Weighted clusters for the spin-1/2 XXZ model on the stacked honeycomb lattice, J = (0.4, 1), Δ = 2

Spins 1/2 sit on the infinite stacked honeycomb lattice (identical layers directly above each other). Its 3D cell has two sites (A1, A2), and A2(−1,0,0) is A2 shifted by (−1,0,0) cells. Each cell's five bonds form two symmetry classes:
class 1, J₁ = 0.4: A1–A2, A1–A2(−1,0,0), A1–A2(0,−1,0) (in a layer, making sheets)
class 2, J₂ = 1: A1–A1(0,0,1), A2–A2(0,0,1) (between layers, making chains)
H = Σ J (SˣᵢSˣⱼ + SʸᵢSʸⱼ + Δ SᶻᵢSᶻⱼ) counts each bond once, with Δ = 2 and ħ = 1. Bound the ground-state energy per site, e.

Bounds are rounded outwards (lower ones down, upper ones up). Unless stated otherwise, gaps and percentages come from the printed numbers.

Let t₁, t₂ be the means of ⟨SˣSˣ + SʸSʸ⟩ over each class and z₁, z₂ those of ⟨SᶻSᶻ⟩ over each class. Then e = 0.6 t₁ + t₂ + 1.2 z₁ + 2z₂. One bond splits by its total Sᶻ, with levels −0.4, 0, 0.2 in class 1; −1, 0, 0.5 in class 2. Term by term, e ≥ −(3/2) × 0.4 − 1 = −1.6000.

Any state bounds e from above. These repeat a unit along the given cell vectors, perhaps with commuting or disjoint gates on top, so that interval arithmetic can evaluate them on the infinite lattice.
optimized unit | repeated by | e ≤
four unentangled spins | (1,0,0) (0,1,0) (0,0,2) | −0.8 + 10⁻⁶
four spins with 10 commuting gates exp(−iθSᶻSᶻ), one a bond, in local axes | (1,0,0) (0,1,0) (0,0,2) | −0.8643
two 10-site clusters | (2,−1,−2) (1,0,2) (1,−2,0) | −0.8503
one 8-site cluster joined by two 4-site gates | (1,0,0) (0,1,2) (0,1,−2) | −0.8629

For Anderson's cluster bound, spread one cell's total couplings, 1.2 for t₁, 2 for t₂, 2.4 for z₁ and 4 for z₂, over the matching terms in a cluster, to make an operator W. Averaged over its symmetry copies, ⟨W⟩ = 2e in the ground state, so e ≥ λ/2 for its lowest eigenvalue λ. The weights can be tuned, and other terms added with weights that cancel over equivalent places, since neither changes that average. These are six of 42 clusters tried with tuned weights, each the best trade-off of bound and simplicity in its size range, except V, picked as a weaker contrast:
I, A1 with four of its five neighbours: A1, A2(−1,0,0), A2(0,−1,0), A1(0,0,1), A1(0,0,−1)
II, A1 with its five neighbours: A1, A1(0,0,1), A1(0,0,−1), A2, A2(−1,0,0), A2(0,−1,0)
III, A1 with its five neighbours and two further sites: A1, A2, A2(−1,0,0), A2(0,−1,0), A1(0,0,1), A1(0,0,−1), A2(0,0,1), A2(0,0,−1)
IV, a class-2 bond with its eight neighbours and two further sites: A1, A1(0,0,1), A1(0,0,−1), A1(0,0,2), A1(0,0,−2), A1(0,0,3), A2, A2(−1,0,0), A2(0,−1,0), A2(0,0,1), A2(−1,0,1), A2(0,−1,1)
V, A1 with its five neighbours and six further sites: A1, A1(0,0,1), A1(0,0,−1), A2, A2(−1,0,0), A2(0,−1,0), A2(0,0,1), A2(0,0,−1), A2(−1,0,1), A2(−1,0,−1), A2(0,−1,1), A2(0,−1,−1)
VI, A1 with its five neighbours and eight further sites: A1, A1(0,0,1), A1(0,0,−1), A1(0,0,2), A1(0,0,−2), A2, A2(−1,0,0), A2(0,−1,0), A2(0,0,1), A2(0,0,−1), A2(−1,0,1), A2(−1,0,−1), A2(0,−1,1), A2(0,−1,−1)

The table has certified lower bounds on e, with the number of free weights in brackets. The gap is from a row's best bound to the best trial state's energy, relative to that energy's magnitude, 0.8643.
cluster | sites | bonds by class | equal weights | tuned weights | added pair terms | added four-site terms | gap | seconds
I | 5 | 2+2 | −0.9329 | none free | none free | none free | 7.9% | <0.1
II | 6 | 3+2 | −0.9221 | none free | none free | none free | 6.7% | 0.1
III | 8 | 5+4 | −0.9304 | −0.8911 (6) | −0.8788 (14) | −0.8775 (79) | 1.5% | 2
IV | 12 | 6+8 | −0.9641 | −0.8749 (6) | −0.8729 (14) | −0.8725 (125) | 0.95% | 13
V | 12 | 9+8 | −0.9231 | −0.8804 (4) | −0.8742 (10) | −0.8719 (104) | 0.88% | 38
VI | 14 | 9+10 | −0.9070 | −0.8708 (6) | −0.8688 (18) | not run | 0.52% | 12
On VI, tuned weights close 85% of the gap from −0.9070 and added pair terms 4.7%.

Number the sites of IV from 1 to 12. Each row's terms share its weight evenly.
for | terms | equal weight | mean in a ground state of that W | tuned weight
t₁ | 1–7, 1–8, 1–9, 2–10, 2–11, 2–12 | 1.2 | −0.114 | 1.2
t₂ | 1–2 | 0.25 | −0.143 | 0.49
t₂ | 1–3, 2–4 | 0.5 | −0.095 | 1.08
t₂ | 3–5, 4–6 | 0.5 | −0.392 | 0.17
t₂ | 7–10, 8–11, 9–12 | 0.75 | −0.316 | 0.26
z₁ | 1–7, 1–8, 1–9, 2–10, 2–11, 2–12 | 2.4 | −0.178 | 2.4
z₂ | 1–2 | 0.5 | −0.204 | 3.32
z₂ | 1–3, 2–4 | 1 | −0.145 | 1.48
z₂ | 3–5, 4–6 | 1 | −0.244 | 0.06
z₂ | 7–10, 8–11, 9–12 | 1.5 | −0.237 | −0.86
Equal weights let t₂ be −0.392 on 3–5 but −0.095 on the equivalent 1–3. Tuning gives these two terms the weights 0.085 and 0.54, and both means become −0.130 in a mixture of the tuned W's lowest states. For total Sᶻ = 0, 1, 2, 3, 4, W's lowest levels are −1.7497, −1.7330, −1.7144, −1.6993, −1.6770, and no other sector goes below the least of them. With these rounded weights, interval Cholesky factorization proves W ≥ −1.7497, so e ≥ −0.8749.

That optimum still tells apart operators that the lattice makes equivalent. Added terms equalize the sets (a), (b) and (c) in turn, each the best of up to four tried, using three of the eight further free weights.
set | added terms | mean just before its turn | weight
(a) | Sᶻ₁Sᶻ₆, Sᶻ₂Sᶻ₅ | −0.208 | 0.54
(a) | Sᶻ₃Sᶻ₄ | −0.215 | −0.54
(b) | Sᶻ₃Sᶻ₁₀, Sᶻ₃Sᶻ₁₁, Sᶻ₃Sᶻ₁₂, Sᶻ₄Sᶻ₇, Sᶻ₄Sᶻ₈, Sᶻ₄Sᶻ₉ | −0.214 | 0.32
(b) | Sᶻ₅Sᶻ₇, Sᶻ₅Sᶻ₈, Sᶻ₅Sᶻ₉, Sᶻ₆Sᶻ₁₀, Sᶻ₆Sᶻ₁₁, Sᶻ₆Sᶻ₁₂ | −0.218 | −0.32
(c) | Sᶻ₁Sᶻ₁₀, Sᶻ₁Sᶻ₁₁, Sᶻ₁Sᶻ₁₂, Sᶻ₂Sᶻ₇, Sᶻ₂Sᶻ₈, Sᶻ₂Sᶻ₉ | 0.212 | −0.85
(c) | Sᶻ₃Sᶻ₇, Sᶻ₃Sᶻ₈, Sᶻ₃Sᶻ₉, Sᶻ₄Sᶻ₁₀, Sᶻ₄Sᶻ₁₁, Sᶻ₄Sᶻ₁₂ | 0.214 | 0.85
The ten earlier weights are now 1.2, 0.83, 0.73, 0.19, 0.25, 2.4, 2.06, 3.03, −0.19, −0.9. With this rounding, W ≥ −1.7461, so e ≥ −0.8731, a gain of 0.0018. With unrounded weights, the three steps bring 62.4%, 23.1% and 14.5% of the gain. The table's −0.8729 comes from a separate certificate, with all 14 free weights tuned to seven decimals.

The best lower bound is the table's entry for VI with added pair terms, whose certificate isn't printed. So −0.8688 ≤ e ≤ −0.8643, which is 0.0643 to 0.0688 below the unentangled state's −0.8. Quantum Monte Carlo on 864 sites at temperature 1/40 gives an uncertified −0.8667 ± 0.0002.
uncertified mean | optimum of cluster VI | best trial state | difference × coefficient in e
t₁ | −0.0423 | −0.0317 | 0.0064
t₂ | −0.1156 | −0.1037 | 0.0119
z₁ | −0.2201 | −0.2257 | −0.0067
z₂ | −0.2318 | −0.2354 | −0.0072
The last column adds up to 0.0044, which differs from cluster VI's gap of 0.0045 owing to rounding.

Retuning cluster IV, without added terms, at other values of Δ gives these bounds, beside its uncertified means:
Δ | e ≥ | t₁ | t₂ | z₁ | z₂
0.5 | −0.5070 | −0.23 | −0.31 | −0.04 | −0.09
1 | −0.5816 | −0.18 | −0.28 | −0.09 | −0.14
1.5 | −0.7077 | −0.10 | −0.19 | −0.17 | −0.20
2.5 | −1.0579 | −0.04 | −0.10 | −0.23 | −0.24
3 | −1.2473 | −0.03 | −0.08 | −0.24 | −0.24
4 | −1.6348 | −0.02 | −0.06 | −0.24 | −0.25
Used as a trial state at another Δ, the original ground state has energy e + (0.6 z₁ + z₂)(Δ − 2), which can't be below that row's bound. Since e ≤ −0.8643, Δ = 3 gives 0.6 z₁ + z₂ ≥ (−1.2473 + 0.8643)/1 ≥ −0.383 and Δ = 1.5 gives 0.6 z₁ + z₂ ≤ (−0.7077 + 0.8643)/(−0.5) ≤ −0.313.